A strict-correlation bound on the ground state of three electrons hopping on 9 sites of a simple cubic lattice

A finite lattice model has three spin-½ electrons, at most two per site. The sites are A (1,1,0), B (1,2,0), C (1,1,1), D (0,2,1), E (1,2,1), F (0,3,1), G (1,0,2), H (1,1,2), J (1,2,2). The Coulomb pair energy 36/r is rounded to w = 36, 25, 21, 18, 16, 15, 13, 11 at squared distances r² = 1, 2, 3, 4, 5, 6, 8, 11. A pair on one site has w = 70. A trap 11r² around E gives the rounded site energies v = A 22, B 11, C 11, D 11, E 0, F 22, G 55, H 22, J 11. With n_i counting the particles on site i, the Hamiltonian is Ĥ = T + Σ v_i n_i + W, where W is the total repulsion and T hops with amplitude −t = −10 along the bonds AB, AC, BE, CE, CH, DE, DF, EJ, GH, HJ. E₀ is its lowest eigenvalue.

Bounds are rounded outwards (lower ones down, upper ones up). Gaps come from the printed numbers.

The pair energies are
   A  B  C  D  E  F  G  H  J
A 70 36 36 21 25 15 16 18 16
B    70 25 25 36 21 13 16 18
C       70 25 36 16 25 36 25
D          70 36 36 15 21 25
E             70 25 16 25 36
F                70 11 15 21
G                   70 36 18
H                      70 36
J                         70

Upper bounds. Without hopping, a best configuration (list of occupied sites) is BCJ, with repulsion 25 + 18 + 25 = 68 and site energy 33, so E₀ ≤ 101. A trial vector from diagonalizing 324 states of least |S_z| gives E₀ ≤ 55.45, with ⟨n⟩ = A 0.25, B 0.34, C 0.37, D 0.47, E 0.46, F 0.47, G 0.02, H 0.30, J 0.33 (rounding makes them total 3.01). Gaps are relative to the 45.55 that hopping gains.

Lower bounds. For any potential u, Ĥ = (T + Σ (v_i + u_i) n_i) + (W − Σ u_i n_i). The first part describes free fermions, and is at least the sum of its lowest filled levels, which are rounded down here. The second is classical, and is at least its minimum over the 156 configurations.
1. Take u = 0. The filled levels sum to −2·17.69 + 2.41 = −32.97. The classical minimum is 42, at AFG. So E₀ ≥ 9.03 (gap 102%).
2. Take u = −v, which leaves bare hopping. The filled levels sum to −2·25.90 − 13.58 = −65.38. The classical minimum is 68 + 33 = 101, at BCJ (tied with BDJ). So E₀ ≥ 35.62 (gap 44%).
3. Take the mean field of the trial occupations, Σ_{j≠i} w_ij ⟨n_j⟩ + 35⟨n_i⟩, rounded and shifted: u = (19, 24, 31, 33, 41, 18, 0, 20, 25). The filled levels sum to 2·14.26 + 27.29 = 55.81. The classical minimum is 62 − 77 = −15, at ADJ (tied with BDH). So E₀ ≥ 40.81 (gap 32%).
4. Maximize over u, which is Kohn–Sham theory with the strictly correlated functional, and round: u = (12, 19, 25, 25, 38, 9, 0, 14, 20). The filled levels sum to 2·9.16 + 21.83 = 40.15. The classical minimum is 68 − 64 = 4, at AEH (tied with BCJ, BDH, BDJ, DEG and EFH). So E₀ ≥ 44.15 (gap 25%).

Before u is rounded, mixtures of the free ground states and of the classical minima share one density, A 0.32, B 0.52, C 0.38, D 0.18, E 0.48, F 0.13, G 0.03, H 0.47, J 0.49 (uncertified). The gap of 11.30 has two sources: the trial vector lies 3.59 above step 4's sum of levels and 7.71 above its classical minimum. Eight of the vector's likeliest configurations are
configuration | repulsion W | Σu | W − Σu above its minimum | probability
CEF | 36 + 16 + 25 = 77 | 72 | 1 | 0.057
BDH | 25 + 16 + 21 = 62 | 58 | 0 | 0.048
BDJ | 25 + 18 + 25 = 68 | 64 | 0 | 0.047
EFH | 25 + 25 + 15 = 65 | 61 | 0 | 0.042
CDE | 25 + 36 + 36 = 97 | 88 | 5 | 0.040
ADJ | 21 + 16 + 25 = 62 | 57 | 1 | 0.039
CDJ | 25 + 25 + 25 = 75 | 70 | 1 | 0.039
CFJ | 16 + 25 + 21 = 62 | 54 | 4 | 0.038

Changing the hopping, with u optimized anew and each gap relative to that hopping's gain:
t | E₀ ≥, with u = 0 | E₀ ≥, best u | E₀ ≤ | gap
1 | 52.1 | 97.98 | 100.07 | 225%
2 | 49.6 | 92.74 | 97.40 | 129%
8 | 20.6 | 56.63 | 67.08 | 31%
10 | 9.0 | 44.15 | 55.45 | 25%
20 | −52.4 | −19.58 | −5.68 | 13%
80 | −439.0 | −409.21 | −392.02 | 3.5%